Testing the correlations of four spins 1

Let Cᵢⱼ = ⟨Sᵢ·Sⱼ⟩, with ħ = 1. Does any state have these values?
  (a) C₁₂ = −1.7, C₁₃ = −0.7, C₁₄ = −0.6, C₂₃ = −0.1, C₂₄ = −0.8, C₃₄ = −1.7
  (b) C₁₂ = −0.6, C₁₃ = −0.8, C₁₄ = −0.8, C₂₃ = −0.7, C₂₄ = −0.3, C₃₄ = −0.9
  (c) C₁₂ = 0.1, C₁₃ = −1.7, C₁₄ = −0.3, C₂₃ = −0.5, C₂₄ = −2, C₃₄ = 0.3
  (d) C₁₂ = −0.4, C₁₃ = −0.8, C₁₄ = −0.4, C₂₃ = −0.4, C₂₄ = −0.2, C₃₄ = −0.4

(a) Each lies in a pair's range, [−2, 1]. The total spin S of a group fixes Σ Sᵢ·Sⱼ over its pairs at [S(S+1) − Σ s(s+1)]/2, and two groups with largest spins a ≥ b have a scalar product of at least −b(a + 1). So sums of C have floors, which the tables test on each group of sites.

For three sites, the sum over all pairs is at least (0 − 3·2)/2, at S = 0. The sum from each site in turn to the rest, such as C₁₂ + C₁₃, is at least (−1)·3.
sites | all pairs ≥ −3 | each site with the rest ≥ −3
1 2 3 | −2.5 | −2.4, −1.8, −0.8
1 2 4 | −3.1 | −2.3, −2.5, −1.4
1 3 4 | −3 | −1.3, −2.4, −2.3
2 3 4 | −2.6 | −0.9, −1.8, −2.5

So no state has them: C₁₂ + C₁₄ + C₂₄ = −1.7 − 0.6 − 0.8 = −3.1 is 3.3% beyond its floor.

(b) Each lies in a pair's range, [−2, 1].

sites | all pairs ≥ −3 | each site with the rest ≥ −3
1 2 3 | −2.1 | −1.4, −1.3, −1.5
1 2 4 | −1.7 | −1.4, −0.9, −1.1
1 3 4 | −2.5 | −1.6, −1.7, −1.7
2 3 4 | −1.9 | −1, −1.6, −1.2

For four sites, the sum over all pairs is at least (0 − 4·2)/2, at S = 0. The sum from each site in turn to the rest, such as C₁₂ + C₁₃ + C₁₄, is at least (−1)·4. The three ways of splitting them into two pairs give sums such as C₁₃ + C₁₄ + C₂₃ + C₂₄, of at least (−2)·3.
sites | all pairs ≥ −4 | each site with the rest ≥ −4 | two against two ≥ −6
1 2 3 4 | −4.1 | −2.2, −1.6, −2.4, −2 | −2.6, −3, −2.6

So no state has them: C₁₂ + C₁₃ + C₁₄ + C₂₃ + C₂₄ + C₃₄ = −0.6 − 0.8 − 0.8 − 0.7 − 0.3 − 0.9 = −4.1 is 2.5% beyond its floor.

(c) Each lies in a pair's range, [−2, 1].

sites | all pairs ≥ −3 | each site with the rest ≥ −3
1 2 3 | −2.1 | −1.6, −0.4, −2.2
1 2 4 | −2.2 | −0.2, −1.9, −2.3
1 3 4 | −1.7 | −2, −1.4, 0
2 3 4 | −2.2 | −2.5, −0.2, −1.7

sites | all pairs ≥ −4 | each site with the rest ≥ −4 | two against two ≥ −6
1 2 3 4 | −4.1 | −1.9, −2.4, −1.9, −2 | −4.5, −0.4, −3.3

So no state has them: C₁₂ + C₁₃ + C₁₄ + C₂₃ + C₂₄ + C₃₄ = 0.1 − 1.7 − 0.3 − 0.5 − 2 + 0.3 = −4.1 is 2.5% beyond its floor.

(d) Each lies in a pair's range, [−2, 1].

sites | all pairs ≥ −3 | each site with the rest ≥ −3
1 2 3 | −1.6 | −1.2, −0.8, −1.2
1 2 4 | −1 | −0.8, −0.6, −0.6
1 3 4 | −1.6 | −1.2, −1.2, −0.8
2 3 4 | −1 | −0.6, −0.8, −0.6

sites | all pairs ≥ −4 | each site with the rest ≥ −4 | two against two ≥ −6
1 2 3 4 | −2.6 | −1.6, −1, −1.6, −1 | −1.8, −1.6, −1.8

All pass, which alone proves nothing. They belong to the mixture of 60% (1,3)↑₂↓₄ and 40% ↑₁↓₂↑₃↓₄, where (i,j) is a singlet and an arrow a fully polarized spin.